Weighted clusters for a compass-type model on the diamond-decorated simple cubic lattice, K = (−1, −1)

Spins 1/2 with Pauli matrices σ = (X, Y, Z) sit on the infinite simple cubic lattice with every bond replaced by a bonded pair of sites, each joined to both its ends. Its 3D cell has seven sites (A, B1 to B6), and B1(0,0,1) is B1 shifted by (0,0,1) cells. Each cell's 15 bonds form two symmetry classes:
class 1, K₁ = −1: x-bonds A–B1(0,0,1), A–B2, A–B3(−1,0,0), A–B4(−1,0,0), A–B5, A–B6(0,0,1); y-bonds A–B1, A–B2(0,1,0), A–B3, A–B4, A–B5(0,1,0), A–B6 (making a connected net)
class 2, K₂ = −1: z-bonds B1–B6, B2–B5, B3–B4 (making dimers)
H = Σ K σᵞᵢσᵞⱼ counts each bond once. Here γ is the bond's own axis. Bound the ground-state energy per site, e.

Bounds are rounded outwards (lower ones down, upper ones up), and a tiny safety margin can shift even round values. Gaps and percentages come from the printed numbers.

Let k₁, k₂ be the means of ⟨σᵞσᵞ⟩ over each class. Then e = −(12/7)k₁ − (3/7)k₂. A symmetry that permutes the bonds' axes permutes X, Y and Z with them, by a rotation that includes time reversal if the permutation is odd. A site's half of its bonds splits by axis into anticommuting sums, with norms (3, 3) at A and (0.5, 0.5, 0.5) at B1. Their squares add, so e ≥ −(1/7)√(3² + 3²) − (6/7)√(0.5² + 0.5² + 0.5²) ≥ −1.3484.

Any state bounds e from above. These repeat a unit along the given cell vectors, perhaps with commuting or disjoint gates on top, so that interval arithmetic can evaluate them on the infinite lattice.
optimized unit | repeated by | e ≤
seven unentangled spins | (1,0,0) (0,1,0) (0,0,1) | −0.8571
seven spins with 15 commuting gates exp(−iθSᶻSᶻ), one a bond, in local axes | (1,0,0) (0,1,0) (0,0,1) | −0.9988
one 14-site cluster | (1,1,0) (1,0,1) (0,1,1) | −0.9995
one 14-site cluster joined by two 4-site gates | (1,0,0) (0,1,0) (0,0,2) | −1.0070

For Anderson's cluster bound, spread one cell's total couplings, −12 for k₁ and −3 for k₂, over the matching terms in a cluster, to make an operator W. Averaged over its symmetry copies, ⟨W⟩ = 7e in the ground state, so e ≥ λ/7 for its lowest eigenvalue λ. The weights can be tuned, and other terms added with weights that cancel over equivalent places, since neither changes that average. These are six of 46 clusters tried with tuned weights, each the best trade-off of bound and simplicity in its size range, except V, picked as a weaker contrast:
I, B1 with its three neighbours and one further site: B1, A(0,0,−1), B6, A, B1(0,0,−1)
II, a triangle with three of its eleven neighbours and one further site: A, B1, B6, A(0,0,−1), B1(0,0,1), B6(0,0,1), A(0,0,1)
III, a triangle with three of its eleven neighbours and three further sites: A, B1, B6, A(0,0,−1), B1(0,0,1), B6(0,0,1), A(0,0,1), B1(0,0,−1), B6(0,0,−1)
IV, a class-2 bond with its two neighbours and six further sites: B1, B6, A, A(0,0,−1), B1(0,0,1), B1(0,0,−1), B6(0,0,1), B6(0,0,−1), A(0,0,1), A(0,0,−2)
V, a triangle with three of its eleven neighbours and five further sites: A, B1, B6, A(0,0,−1), B1(0,0,1), B6(0,0,1), A(0,0,1), B1(0,0,−1), B6(0,0,−1), B1(0,0,2), B6(0,0,2)
VI, a triangle with nine of its eleven neighbours and two further sites: A, B1, B6, A(0,0,−1), B2, B5, B3(−1,0,0), B4(−1,0,0), A(−1,0,0), A(0,−1,0), B3, B4, B2(0,1,0), B5(0,1,0)

The table has certified lower bounds on e, with the number of free weights in brackets. The gap is from a row's best bound to the best trial state's energy, relative to that energy's magnitude, 1.0070.
cluster | sites | bonds by class | equal weights | tuned weights | added pair terms | added four-site terms | gap | seconds
I | 5 | 5+1 | −1.2653 | −1.1968 (4) | −1.1925 (16) | −1.1925 (28) | 18% | 0.1
II | 7 | 8+2 | −1.2101 | −1.1303 (1) | −1.1162 (5) | −1.1162 (11) | 11% | 0.4
III | 9 | 10+3 | −1.2330 | −1.1251 (6) | −1.1085 (40) | not run | 10% | 2
IV | 10 | 12+3 | −1.1745 | −1.1063 (3) | −1.1017 (18) | not run | 9.4% | 0.7
V | 11 | 12+4 | −1.2274 | −1.1228 (3) | −1.1012 (22) | not run | 9.4% | 3
VI | 14 | 16+5 | −1.2688 | −1.1208 (6) | −1.0835 (56) | not run | 7.6% | 62
On VI, tuned weights close 57% of the gap from −1.2688 and added pair terms 14%.

Number the sites of IV from 1 to 10. Each row's terms share its weight evenly.
for | terms | equal weight | mean in a ground state of that W | tuned weight
k₁ | 1–3, 1–4, 2–3, 2–4 | −4 | 0.563 | −5.88
k₁ | 3–5, 3–7, 4–6, 4–8 | −4 | 0.387 | −4.15
k₁ | 5–9, 6–10, 7–9, 8–10 | −4 | 0.847 | −1.97
k₂ | 1–2 | −1 | 0.396 | −1.31
k₂ | 5–7, 6–8 | −2 | 0.320 | −1.69
Equal weights let k₁ be 0.387 on 3–5 but 0.847 on the equivalent 5–9. Tuning gives these two terms the weights −1.0 and −0.49, and both means become 0.526 in a mixture of the tuned W's lowest states. With these rounded weights, interval Cholesky factorization proves W ≥ −7.7449, so e ≥ −1.1065. The table's −1.1063 comes from a separate certificate, with the weights tuned to seven decimals.

That optimum still tells apart operators that the lattice makes equivalent. Added terms equalize the set below, the best of up to four tried, using two of the 15 further free weights.
added terms | mean beforehand | weight
X₁X₂, Y₁Y₂ | 0.261 | 0
X₅X₇, Y₆Y₈ | 0.366 | 0.3
X₆X₈, Y₅Y₇ | 0.157 | −0.3
The five earlier weights are now −6.1, −4.8, −1.1, −1.4, −1.6. With this rounding, W ≥ −7.7156, so e ≥ −1.1023, a gain of 0.0042. The table's −1.1017 comes from a separate certificate, with all 18 free weights tuned to seven decimals.

The best lower bound is the table's entry for VI with added pair terms, whose certificate isn't printed. So −1.0835 ≤ e ≤ −1.0070, which is 0.1499 to 0.2264 below the unentangled state's −0.8571. Diagonalizing 14 sites with periods (1,1,0) (1,0,1) (0,1,1) gives an uncertified −1.0228.
uncertified mean | optimum of cluster VI | best trial state | difference × coefficient in e
k₁ | 0.5138 | 0.4857 | 0.0482
k₂ | 0.4728 | 0.4071 | 0.0282
The last column adds up to 0.0764, which differs from cluster VI's gap of 0.0765 owing to rounding.

Retuning cluster IV, without added terms, at other values of K₂ gives these bounds, beside its uncertified means:
K₂ | e ≥ | k₁ | k₂
−1.75 | −1.2902 | 0.47 | 0.64
−1.5 | −1.2235 | 0.49 | 0.60
−1.25 | −1.1619 | 0.51 | 0.55
−0.75 | −1.0618 | 0.56 | 0.34
−0.5 | −1.0373 | 0.60 | 0.08
0 | −1.0627 | 0.62 | −0.21
Used as a trial state at another K₂, the original ground state has energy e + ((3/7)k₂)(K₂ + 1), which can't be below that row's bound. Since e ≤ −1.0070, K₂ = 0 gives k₂ ≥ (−1.0627 + 1.0070)/(3/7) ≥ −0.130 and K₂ = −1.75 gives k₂ ≤ (−1.2902 + 1.0070)/(−9/28) ≤ 0.882.